Seven quantum particles joined as a network of 14 bonds: bounds from springs

Seven distinguishable particles of mass 1 move in the three-dimensional continuum at zero total momentum. They are bonded along 15, 16, 17, 24, 26, 27, 34, 35, 37, 45, 46, 56, 57, 67, and H = Σpᵢ²/2mᵢ + Σ_bonds v(r), with ħ = 1. Bound the ground-state energy E for v = −1/√r and v = r⁴.

Bounds are rounded outwards (lower ones down, upper ones up), and the constants in their formulas in the safe direction. Percentages come from the printed numbers.

If the kinetic energy is at least Σap², with each p conjugate to its bond, then E is at least the sum of the lowest levels e(a) of ap² + v. The naive split divides each particle's 1/2m equally among its bonds. Any springs kr²/2 on the bonds give a split that wastes nothing: if their ground state has ⟨r²⟩ = (3/2)D on a bond, then a = kD²/2 and p = Σₗ⟨rₗ·r⟩pₗ/⟨r²⟩ (optimized Hall–Post). In the tables D, a and e are rounded down in turn, and sums count each bond of a row. For k = 1 the normal modes' z = ω² solve (z² − 8z + 14)(z² − 9z + 17)(z² − 11z + 29) = 0, and are 2.59, 2.70, 4.38, 5.41, 6.30, 6.62, so Σω = ΣD ≈ 12.75.
bonds | naive a | D | a
15, 16 | 1/6 + 1/10 = 4/15 | 0.93270 | 0.43496
17 | 1/6 + 1/10 = 4/15 | 0.93135 | 0.43370
24, 34 | 1/6 + 1/8 = 7/24 | 0.97527 | 0.47557
26, 35 | 1/6 + 1/10 = 4/15 | 0.93078 | 0.43317
27, 37 | 1/6 + 1/10 = 4/15 | 0.94804 | 0.44938
45, 46 | 1/8 + 1/10 = 9/40 | 0.88033 | 0.38749
56 | 1/10 + 1/10 = 1/5 | 0.83200 | 0.34611
57, 67 | 1/10 + 1/10 = 1/5 | 0.82797 | 0.34276

For v = −1/√r, scaling gives e(a) ≥ −0.438042/a^(1/3). The best springs obey k ∝ 1/D^(5/4), solved by iteration (0.07 s) and rounded.
bond | naive e | e at k = 1 | tuned k | D | a | e
15 (×2) | −0.6806 | −0.5782 | 0.82 | 1.0125 | 0.4203 | −0.5848
17 | −0.6806 | −0.5787 | 0.82 | 1.0147 | 0.4221 | −0.5840
24 (×2) | −0.6606 | −0.5612 | 0.74 | 1.1013 | 0.4487 | −0.5722
26 (×2) | −0.6806 | −0.5790 | 0.81 | 1.0267 | 0.4269 | −0.5818
27 (×2) | −0.6806 | −0.5719 | 0.78 | 1.0530 | 0.4324 | −0.5793
45 (×2) | −0.7203 | −0.6009 | 0.89 | 0.9475 | 0.3995 | −0.5948
56 | −0.7491 | −0.6239 | 1 | 0.8655 | 0.3745 | −0.6078
57 (×2) | −0.7491 | −0.6260 | 1 | 0.8681 | 0.3767 | −0.6066
Summing over bonds gives E ≥ −9.7733 (naive), −8.2370 (k = 1) and −8.2308 (tuned k). Parabolas α + 0.066 kr²/2 that touch v lie above it, so envelope theory gives Σα + (3/2)Σω ≤ −11.2893 + 17.5759 × √0.066, and E ≤ −6.7739. A Gaussian with variances sD has ⟨H⟩ ≤ 4.3940/s − 12.074/s^(1/4), so E ≤ −7.9901 at s = 1.65. Write it as exp(−ρ²/4s). Any function of this hyperradius ρ sees at most −0.97645∇² − 24.429/√ρ in 18 dimensions, the operator that reproduces those terms, so E ≤ −8.0337.
Thus −8.2308 ≤ E ≤ −8.0337. Relative to the best upper bound, the three splits fall short by 22%, 2.5% and 2.5%, and the envelope misses by 16%. Tuning the springs closes 3% of the gap left at k = 1.

For v = r⁴, scaling gives e(a) ≥ 3.79967 a^(2/3). The best springs obey k ∝ D, solved by iteration (0.06 s) and rounded.
bond | naive e | e at k = 1 | tuned k | D | a | e
15 (×2) | 1.574 | 2.18128 | 0.97 | 0.95550 | 0.44279 | 2.20738
17 | 1.574 | 2.17706 | 0.97 | 0.95222 | 0.43976 | 2.19730
24 (×2) | 1.671 | 2.31502 | 1 | 0.98712 | 0.48720 | 2.35261
26 (×2) | 1.574 | 2.17529 | 0.96 | 0.95212 | 0.43513 | 2.18185
27 (×2) | 1.574 | 2.22923 | 0.98 | 0.96542 | 0.45669 | 2.25334
45 (×2) | 1.405 | 2.01954 | 0.92 | 0.90982 | 0.38077 | 1.99612
56 | 1.299 | 1.87307 | 0.88 | 0.87051 | 0.33342 | 1.82700
57 (×2) | 1.299 | 1.86096 | 0.88 | 0.86269 | 0.32746 | 1.80516
Summing over bonds gives E ≥ 21.067 (naive), 29.61277 (k = 1) and 29.61722 (tuned k). Parabolas α + 3.27 kr²/2 that touch v lie below it, so envelope theory gives Σα + (3/2)Σω ≥ −8.423 + 18.645 × √3.27, and E ≥ 25.293. A Gaussian with variances sD has ⟨H⟩ ≤ 4.6614/s + 183.91 s², so E ≤ 29.991 at s = 0.233. Functions of its hyperradius see at most −1.0359∇² + 0.51087 ρ⁴ in 18 dimensions, so E ≤ 29.893.
Thus 29.61722 ≤ E ≤ 29.893. Relative to the best upper bound, the three splits fall short by 30%, 0.94% and 0.92%, and the envelope misses by 15%. Tuning the springs closes 2% of the gap left at k = 1.